Temple's bound with a proved gap for a 12-site piece of the triangular lattice in the Hubbard model

The sites, with one orbital each, lie on a triangular grid:

     1
   2   3       4
 5   6   7   8   9
  10  11
    12

The 20 nearest-neighbour bonds are 1–2–3, 5–6–7–8–9, 10–11–12, 1–3, 2–5, 2–6, 3–6, 3–7, 4–8, 4–9, 5–10, 6–10, 6–11, 7–11 and 10–12. The Hamiltonian is H = −t Σ hᵢⱼ + U Σ nᵢ↑nᵢ↓, where hᵢⱼ = Σσ (c†ᵢσ cⱼσ + h.c.) hops along a bond. Here t = −1 and U = 1.5, so energies are in units of |t|.

With five electrons and total spin 1/2, this finite lattice model has 8,580 multiplets, with energies E₀ ≤ E₁ ≤ …. We bound E₀ from both sides, using only products of the Hamiltonian with vectors.

Bounds are rounded outwards: lower ones (including Temple's ρ) down, and upper ones (the mean energies) up. Differences and percentages come from the printed numbers.

Temple's inequality says that a state with mean energy m and variance σ² gives E₀ ≥ m − σ²/(ρ − m), provided that m < ρ ≤ E₁. It follows from ⟨(H − E₀)(H − ρ)⟩ ≥ 0. A Ritz value for E₁ is an upper bound, so it can't serve as ρ. But the repulsion is positive, so no level Eⱼ falls as U grows, and at U = 0 all are known. The one-electron levels are −2.1644, −2, −1.5950, −1 (three times), −0.7378, 0.4181, 1, 2, 2.1521 and 3.9270. Listing their occupations from the lowest up, the free doublets begin:

level | occupations | energy
E₀ | 221 | −9.9238
E₁ | 212 | −9.5188
E₂ | 122 | −9.3544
E₃–E₅ | 2201, 22001, 220001 | −9.3288
E₆ | 2200001 | −9.0666
E₇–E₁₂ | 2111, 21101, 211001 | −8.9238
E₁₃–E₁₈ | 1211, 12101, 121001 | −8.7594

The free E₁ gives ρ = −9.519, but at U = 1.5 the best trial state has m = −9.1747228, which is above it. So start from E₁₃ ≥ −8.760 and raise U in steps, with the start and the steps planned from the numerical low spectrum up to the final U. Eⱼ ≥ x means that at most j levels lie below x, so finding i of them in a window under x leaves at most j − i below the window, there and at all larger U. Residuals verify each value to 10⁻⁴ (0.3 s in all, without the planning).

U | known | eigenvalues found below that | conclusion
0.2 | E₁₃ ≥ −8.760 | −8.7893, −8.8038, −8.8087, −8.8314, −8.8325, −8.8536 | E₇ ≥ −8.854
0.35 | E₇ ≥ −8.854 | −8.8602 | E₆ ≥ −8.861
0.75 | E₆ ≥ −8.861 | −8.8731, −8.9138, −8.92494 | E₃ ≥ −8.926
0.95 | E₃ ≥ −8.926 | −8.9440, −8.9803 | E₁ ≥ −8.981

So ρ = −8.981 is valid at U = 1.5, whereas such a chain from E₆ or E₇ is estimated to end near −9.19 or −9.08. The trial states are Lanczos vectors grown from the free ground doublet, which has Σ⟨nᵢ↑nᵢ↓⟩ = 2×0.012 + 2×0.057 + 2×0.059 + 2×0.0005 + 0.025 + 0.208 + 0.125 + 0.038 = 0.653, and so m ≈ −9.9238 + 1.5×0.653. The tridiagonal matrix begins with −8.94, −3.11, −1.30, −0.11, 3.26 on its diagonal and 0.95, 3.32, 3.97, 4.70 beside it. Lehmann's bound is Temple's for the vector of the same Krylov space that makes it highest. Widths are shares of the 0.232 that m gains in all.

Lanczos steps | m ≥ E₀ | σ² | ρ − m | Temple | width | Lehmann | width
0 | −8.943 | 0.910 | −0.038 | no bound | – | no bound | –
1 | −9.09595 | 0.274 | 0.11495 | −11.48 | 1028% | −11.05 | 842%
2 | −9.140 | 0.115 | 0.159 | −9.87 | 315% | −9.63 | 211%
3 | −9.158 | 0.0597 | 0.177 | −9.50 | 147% | −9.35 | 83%
4 | −9.165 | 0.0236 | 0.184 | −9.30 | 58% | −9.240 | 32%
6 | −9.1704 | 0.00906 | 0.1894 | −9.219 | 21% | −9.190 | 8.4%
8 | −9.1729 | 0.00406 | 0.1919 | −9.195 | 9.5% | −9.1800 | 3.1%
10 | −9.1740 | 0.00225 | 0.1930 | −9.186 | 5.2% | −9.1771 | 1.3%
12 | −9.1745 | 0.000760 | 0.1935 | −9.1785 | 1.7% | −9.1758 | 0.56%
15 | −9.17469 | 0.000101 | 0.19369 | −9.17522 | 0.23% | −9.17492 | 0.099%
20 | −9.1747228 | 0.0000071 | 0.1937228 | −9.174760 | 0.016% | −9.174736 | 0.0057%

Taking E₀ ≈ −9.1747228, after three steps the upper bound is off by 0.017 and Temple's by 0.33. The inequality allows the admixed states to sit at ρ, 0.194 above E₀, while their typical excitation energy σ²/(m − E₀) is 0.0597/0.017 ≈ 3.5. The numerical E₁ ≈ −8.787 in place of ρ would narrow Temple's last bracket by a factor of 2.00. Temple's last bound is −9.174760, and Lehmann's best gives −9.174736 ≤ E₀ ≤ −9.1747228. This doublet is nondegenerate, with the next at least 0.1937228 higher.